The ground-state spin of V₆Cr₃ as a 9-site fragment of the face-centred cubic lattice

Sites 1, 2, 3 are Cr³⁺ (s = 3/2); sites 4…9 are V⁴⁺ (s = 1/2). H = Σ J Sᵢ·Sⱼ over 16 bonds (model values, cm⁻¹):
J = 100 on 4–5, 4–7, 4–8, 5–6, 5–7, 5–8, 6–8, 7–8, 7–9, 8–9
J = 12 on 1–2, 1–3, 2–3
J = 10 on 1–4, 2–4, 3–4
Without diagonalizing, which total spin from 1/2 to 15/2 has the least energy E(S)? M is the total Sᶻ.

Bounds are rounded outwards (lower ones down, upper ones up). Differences and the percentage come from the printed bounds.

Lieb–Mattis fails on the loop 1–2–3–1, with its 3 antiferromagnetic bonds. A best collinear state turns 2, 4, 6, 7 down and frustrates 1–3, 2–4, 4–7, 5–8, 8–9, for an energy −353.5 + 2×109.5 = −134.5 and |M| = 3/2. Others tie with it at |M| = 1/2.

S(A) sums the spins on the sites A, and a ⊗ b → c gives the sizes of two spins and of their sum. In a coupled state Sᵢ acts as gᵢS(A) (projection theorem), with g = 1 at first. Joining A to B adds the energy K times the product S(A)·S(B), where K = Σ J gᵢgⱼ over the bonds between them:
  Align S(4,6) to 1: g = 1/2.
  Align S(5,8) to 1: g = 1/2, inner bonds 100×0.25 = 25.
  S₇ with S₉, 1/2 ⊗ 1/2 → 0: product (0 − 0.75 − 0.75)/2 = −0.75, K = 100, energy −75.
  S₂ with S₃, 3/2 ⊗ 3/2 → 2: product (6 − 3.75 − 3.75)/2 = −0.75, K = 12, energy −9; g scales by 1/2 and 1/2.
  S(4,6) with S(5,8), 1 ⊗ 1 → 0: product (0 − 2 − 2)/2 = −2, K = 4×100×(1/2)×(1/2) = 100, energy −200.
  S₁ with S(2,3), 3/2 ⊗ 2 → 1/2: product (0.75 − 3.75 − 6)/2 = −4.5, K = 2×12×(1/2) = 12, energy −54.
So min E ≤ 25 − 75 − 9 − 200 − 54 = −313, with S = 1/2 carried by S(1,2,3). A matrix-product state certifies E(1/2) ≤ −324.96. Any sector with a lower bound above that is out.

Split H − 37M into solvable pieces, whose minima add up to a lower bound. M′ is a piece's own M:
  0.5 S₄·S₈ − 0.5M′ is least at 1/2 ⊗ 1/2 → 0: 0.5×(−0.75) − 0.5×0 = −0.375
  22 S₅·S₆ − 22M′ is least at 1/2 ⊗ 1/2 → 0: 22×(−0.75) − 22×0 = −16.5; likewise S₇·S₉
  6.5 S₆·S₈ − 6.5M′ is least at 1/2 ⊗ 1/2 → 0: 6.5×(−0.75) − 6.5×0 = −4.875; likewise S₈·S₉
  15.5 S₅·S(6,7) is least at 1/2 ⊗ 1 → 1/2: 15.5×(−1) = −15.5; likewise S₇·S(5,9)
  31 S₈·S(4,6,9) is least at 1/2 ⊗ 3/2 → 1: 31×(−1.25) = −38.75
  S(1,2,3)² − 7M′ is least at spin 5/2: 8.75 − 7×(5/2) = −8.75
  31.25 S(4,5,7)² is least at spin 1/2: 31.25×0.75 = 23.4375
  15.5 S(4,5,8)² is least at spin 1/2: 15.5×0.75 = 11.625; likewise S(4,7,8)²
  31.25 S(5,6,8)² − 8.5M′ is least at spin 1/2: 31.25×0.75 − 8.5×(1/2) = 19.1875; likewise S(7,8,9)²
  5 S(1,2,3,4)² − 30M′ is least at spin 2: 5×6 − 30×2 = −30
  3.25 S(4,5,7,8)² − 6.5M′ is least at spin 0: 3.25×0 − 6.5×0 = 0
Bonds in several pieces get their full J: 10 + 2 = 12 on 1–2; 62.5 + 31 + 6.5 = 100 on 4–5, 5–8, 6–8; 3×31 + 6.5 + 0.5 = 100 on 4–8; 62.5 + 22 + 15.5 = 100 on 5–6; 62.5 + 2×15.5 + 6.5 = 100 on 5–7 (and bonds equivalent by symmetry). The pieces' fields total 30 + 7 = 37 on 1, 2, 3; 30 + 6.5 + 0.5 = 37 on 4; 22 + 8.5 + 6.5 = 37 on 5, 6, 7, 9; 2×8.5 + 3×6.5 + 0.5 = 37 on 8. Subtract the squares' s(s+1) terms, 361.6875. The sum is −0.375 − 2×16.5 − 2×4.875 − 2×15.5 − 38.75 − 8.75 + 23.4375 + 2×11.625 + 2×19.1875 − 30 − 361.6875 = −428.25, so at M = S, E(S) ≥ −428.25 + 37S. That reaches −324.96 at S ≈ 2.79, and excludes S ≥ 7/2.

A moment bound minimizes ⟨H⟩ requiring only ⟨O†O⟩ ≥ 0 for spin polynomials O of a given degree (at degree 3, scalars and vectors on connected sites), and that S² acts as S(S+1) in the moments used. Optimality adds two facts about a sector's lowest state: ⟨[H, Sᵢ·Sⱼ×Sₖ]⟩ = 0, and ⟨[O, [H, O]]⟩ ≥ 0 for O = Σ c Sᵢ·Sⱼ. Certified bounds on E(S) (costs are for S = 1/2), with a dash where one wasn't run:
S | multiplets | degree 1 (14 moments, <0.1 s) ≥ | degree 2 (108, 0.2 s) ≥ | + optimality (108, 0.2 s) ≥ | + degree 3 (255, 0.5 s) ≥ | trial ≤
1/2 | 104 | −446.18 | −325.05 | −324.98 | −324.97 | −324.96
3/2 | 166 | −431.53 | −308.22 | −307.83 | −307.60 | −307.59
5/2 | 168 | −406.07 | −280.45 | – | – | –
The spins not listed are already excluded.

Degree 1 removes none; degree 2 removes S = 3/2 and 5/2. E(1/2) is enclosed to 0.01 cm⁻¹ (0.0031% of 324.96). So the ground state has S = 1/2. The lowest level of another spin lies between −307.6 + 324.96 = 17.36 and −307.59 + 324.97 = 17.38 cm⁻¹ higher.

Uncertified, symmetrized ⟨Sᵢ·Sⱼ⟩ at S = 1/2 in the last relaxation (trial state in brackets), for one bond of each symmetry class: −1.75 (−1.75) on 1–2, −0.01 (−0.01) on 1–4, −0.27 (−0.27) on 4–5, −0.55 (−0.55) on 4–8, −0.64 (−0.64) on 5–6, −0.05 (−0.05) on 5–7, 0.17 (0.17) on 5–8, −0.27 (−0.27) on 6–8.